H in a magnetic field of 0.8 and in a tube of radius 4, m = −1: a moment bootstrap for the energy, and which identities to add

An electron moves at distance r from a charge 1 fixed at the origin, and at distance ρ from the z axis. A magnetic field of strength 0.8 is parallel to z. In the symmetric gauge, and with spin left out, it adds 0.8²/8 times the squared distance from the axis, and 0.8/2 times the angular momentum about it. A hard wall confines it to ρ ≤ 4. E is the lowest level with angular momentum −1 about the z axis. In atomic units
  H = −∇²/2 + V, with V = −1/r − 2/5 + 2ρ²/25.
A large variational calculation gives E ≈ 0.000589 (computed). The task is to prove a lower bound without a basis set.

The configurations are 0 ≤ ρ ≤ r with ρ ≤ 4. The lowest state is unique and has no nodes beyond those that its symmetry forces, so it is χ times a function of r and ρ, where χ = x − iy. As ∇²χ = 0, ∇²(χf) = χΔf, where Δf = ∇²f + 2∇χ·∇f/χ. Then
  |∇r|² = 1, |∇ρ|² = 1, ∇r·∇ρ = ρ/r, Δr = 4/r, Δρ = 3/ρ.

Let ψ be the lowest state, ⟨X⟩ the mean of X with weight |ψ|², and g = ∇ ln(ψ/χ). For any function f, ⟨f(H − E)⟩ = 0, which after integrating by parts reads
  ⟨f|g|²/2 + f(V − E) − Δf/4⟩ = 0.
For any vector field Y, integrating by parts gives
  ⟨Y·g + div Y/2⟩ = 0,
where div includes the weight |χ|², so that div(h∇v) = ∇h·∇v + hΔv. Here Y and ∇f must stay bounded near the charges, have no jumps, and grow at most like a power, so that no boundary term is left. The bootstrap keeps a few of these identities, forgets that they come from a wave function, and allows any probability distribution of the configuration and of g that satisfies them. The bound is the lowest energy of any allowed distribution. An identity that this distribution already satisfies can't improve it alone. One that it violates may not either, if other distributions tie with it. To prove a bound, add the identities with multipliers, so that f and Y become sums. Completing the square in g gives
  ⟨f(V − E) − Δf/4 + div Y/2 − |Y|²/(2f)⟩ ≤ 0, provided that f ≥ 0.
So if the function in these brackets is nowhere negative with E₀ in place of E, then (E − E₀)⟨f⟩ ≥ 0, and E ≥ E₀. “Proved” means that this was verified rigorously for all configurations by Bernstein subdivision. Proved bounds are rounded down, and the gaps and their percentages come from the bounds and E as printed. Limits are for ε → 0⁺, and a vanishing probability can still add to a mean that is large there. The distributions are rounded, so they meet even the kept identities only to within about 3% of their terms.

Each round scans a list of 16 simple identities for single additions, taking each f with its matching Y. It also looks for groups, by adding all the identities up to some degree and, if they gain, dropping the least useful in turn. It sets aside additions that gain too little, are numerically doubtful, or would bring more than 6 new identities or 17 in all. Of the rest it keeps the one with the largest estimate of ln(old gap/new gap)/(n + 1), even if another has a better bound. Here n is the number of identities added, and the gap is to the computed E. Any other additions shown are picked afterwards, and only if their bounds are worse and don't nearly tie. The tests on the distributions also come afterwards, and play no part in the choice.

Start with (1) and (2):
  (1) f = 1: ⟨|g|²⟩/2 − ⟨1/r⟩ − 2/5 + 2⟨ρ²⟩/25 − E = 0.
  (2) Y = ∇r: ⟨∇r·g⟩ + 2⟨1/r⟩ = 0.
With f = 1 and Y = 0.5∇r, E ≥ −0.53 is proved, which leaves a gap of 0.53 to the computed E.
The allowed distribution with the lowest energy is about this one (computed), which no wave function has:
  probability 0.75 at r = 1/ε, ρ = 0 (far away, along the axis), with g = −0.5∇r
  probability 0.25 at r = 1, ρ = 0 (along the axis), with g = −0.5∇r

Round 1. Some of the candidate identities, tested on this distribution with E = −0.53:
  (3) Y = ρ∇ρ: ⟨ρ∇ρ·g⟩ + 2 = 0.
    Here the left side is 0 + 2.00 ≈ 2.00.
  (4) f = r: ⟨r|g|²⟩/2 − ⟨1/r⟩ − 1 − 2⟨r⟩/5 + 2⟨rρ²⟩/25 − E⟨r⟩ = 0.
    Here the left side tends to +∞.
  (5) Y = r∇r: ⟨r∇r·g⟩ + 5/2 = 0.
    Here the left side tends to −∞.
  (6) Y = ρ²∇r: ⟨ρ²∇r·g⟩ + 3⟨ρ²/r⟩ = 0.
    Here the left side is 0 + 0 ≈ 0.00.
Adding identities to those kept so far would give (computed):
  (3): E ≥ −0.08
  (4) and (5): no gain (meaning under about 1% of what is left to gain)
  (6): no gain
Keep (3). With f = 1 and Y = 0.57∇r + 0.24ρ∇ρ, E ≥ −0.086 is proved, which leaves a gap of 0.087.
The allowed distribution with the lowest energy is about this one (computed), which no wave function has:
  probability 1 at r = 1.9, ρ = 1.9 (perpendicular to the axis), with g = −0.57∇r − 0.456∇ρ

Round 2. Some of the candidate identities, tested on this distribution with E = −0.086:
  (7) Y = ρ³∇ρ: ⟨ρ³∇ρ·g⟩ + 3⟨ρ²⟩ = 0.
    Here the left side is −7.0 + 10.8 ≈ 3.8.
  (6) as above.
    Here the left side is −3.70 + 5.70 ≈ 2.00.
  (8) f = ρ²: ⟨ρ²|g|²⟩/2 − 2 − ⟨ρ²/r⟩ − 2⟨ρ²⟩/5 + 2⟨ρ⁴⟩/25 − E⟨ρ²⟩ = 0.
    Here the left side is 1.90 − 2.00 − 1.90 − 1.44 + 1.04 + 0.31 ≈ −2.09.
  (4) as above.
    Here the left side is 1.00 − 0.53 − 1.00 − 0.76 + 0.55 + 0.16 ≈ −0.58.
  (5) as above.
    Here the left side is −1.95 + 2.50 ≈ 0.55.
  (9) f = r²: ⟨r²|g|²⟩/2 − 5/2 − ⟨r⟩ − 2⟨r²⟩/5 + 2⟨r²ρ²⟩/25 − E⟨r²⟩ = 0.
    Here the left side is 1.90 − 2.50 − 1.90 − 1.44 + 1.04 + 0.31 ≈ −2.59.
  (10) Y = r²∇r: ⟨r²∇r·g⟩ + 3⟨r⟩ = 0.
    Here the left side is −3.70 + 5.70 ≈ 2.00.
Adding identities to those kept so far would give (computed):
  (7): E ≥ −0.067
  (4) and (5): no gain
  (9) and (10): no gain
  (6) and (8): E ≥ −0.034
Keep (6) and (8). Leaving one of them out would give, for example (computed):
  (6) alone: E ≥ −0.046
  (8) alone: E ≥ −0.062
With f = 1 + 0.012ρ² and Y = (0.503 + 0.04ρ²)∇r + 0.258ρ∇ρ, E ≥ −0.035 is proved, which leaves a gap of 0.036.
The allowed distribution with the lowest energy is about this one (computed), which no wave function has:
  probability 0.56 at r = 2.53, ρ = 2.53 (perpendicular to the axis), with g = −0.705∇r − 0.606∇ρ
  probability 0.23 at r = 0.82, ρ = 0.82 (perpendicular to the axis), with g = −0.526∇r − 0.21∇ρ
  probability 0.21 at r = 1/ε, ρ = 0 (far away, along the axis), with g = −0.503∇r

Round 3. Some of the candidate identities, tested on this distribution with E = −0.035:
  (9) as above.
    Here the left side tends to −∞.
  (10) as above.
    Here the left side tends to −∞.
  (4) as above.
    Here the left side tends to −∞.
  (5) as above.
    Here the left side tends to −∞.
  (7) as above.
    Here the left side is −12.0 + 11.2 ≈ −0.8.
Adding identities to those kept so far would give (computed):
  (9) and (10): no gain
  (4) and (5): no gain
  (7): E ≥ −0.027
Keep (7). With f = 1 − 0.0157ρ² and Y = (0.501 + 0.03ρ²)∇r + (0.234ρ − 0.0098ρ³)∇ρ, E ≥ −0.028 is proved, which leaves a gap of 0.029.

Round 4. Some of the candidate identities:
  (11) f = r³: ⟨r³|g|²⟩/2 − 9⟨r⟩/2 − ⟨r²⟩ − 2⟨r³⟩/5 + 2⟨r³ρ²⟩/25 − E⟨r³⟩ = 0.
  (12) Y = r³∇r: ⟨r³∇r·g⟩ + 7⟨r²⟩/2 = 0.
  (13) Y = rρ∇ρ: ⟨rρ∇ρ·g⟩ + 2⟨r⟩ + ⟨ρ²/r⟩/2 = 0.
  (14) f = rρ²: ⟨rρ²|g|²⟩/2 − 2⟨r⟩ − 2⟨ρ²/r⟩ − ⟨ρ²⟩ − 2⟨rρ²⟩/5 + 2⟨rρ⁴⟩/25 − E⟨rρ²⟩ = 0.
  (15) Y = rρ²∇r: ⟨rρ²∇r·g⟩ + 7⟨ρ²⟩/2 = 0.
Adding identities to those kept so far would give (computed):
  (11) and (12): no gain
  (9) and (10): no gain
  (4), (5) and (13): E ≥ −0.0201
  (14) and (15): no gain
Keep (4), (5) and (13). Leaving one of them out would give, for example (computed):
  (4) and (5) alone: no gain
  (4) and (13) alone: E ≥ −0.0268
With f = 1 + 0.13r − 0.0237ρ² and Y = (0.568 + 0.114r + 0.016ρ²)∇r + (0.163ρ + 0.05rρ − 0.011ρ³)∇ρ, E ≥ −0.021 is proved, which leaves a gap of 0.022.
One more round was tried, but did not end in a better proved bound.

With 9 identities, the gap is 4.1% of the first one.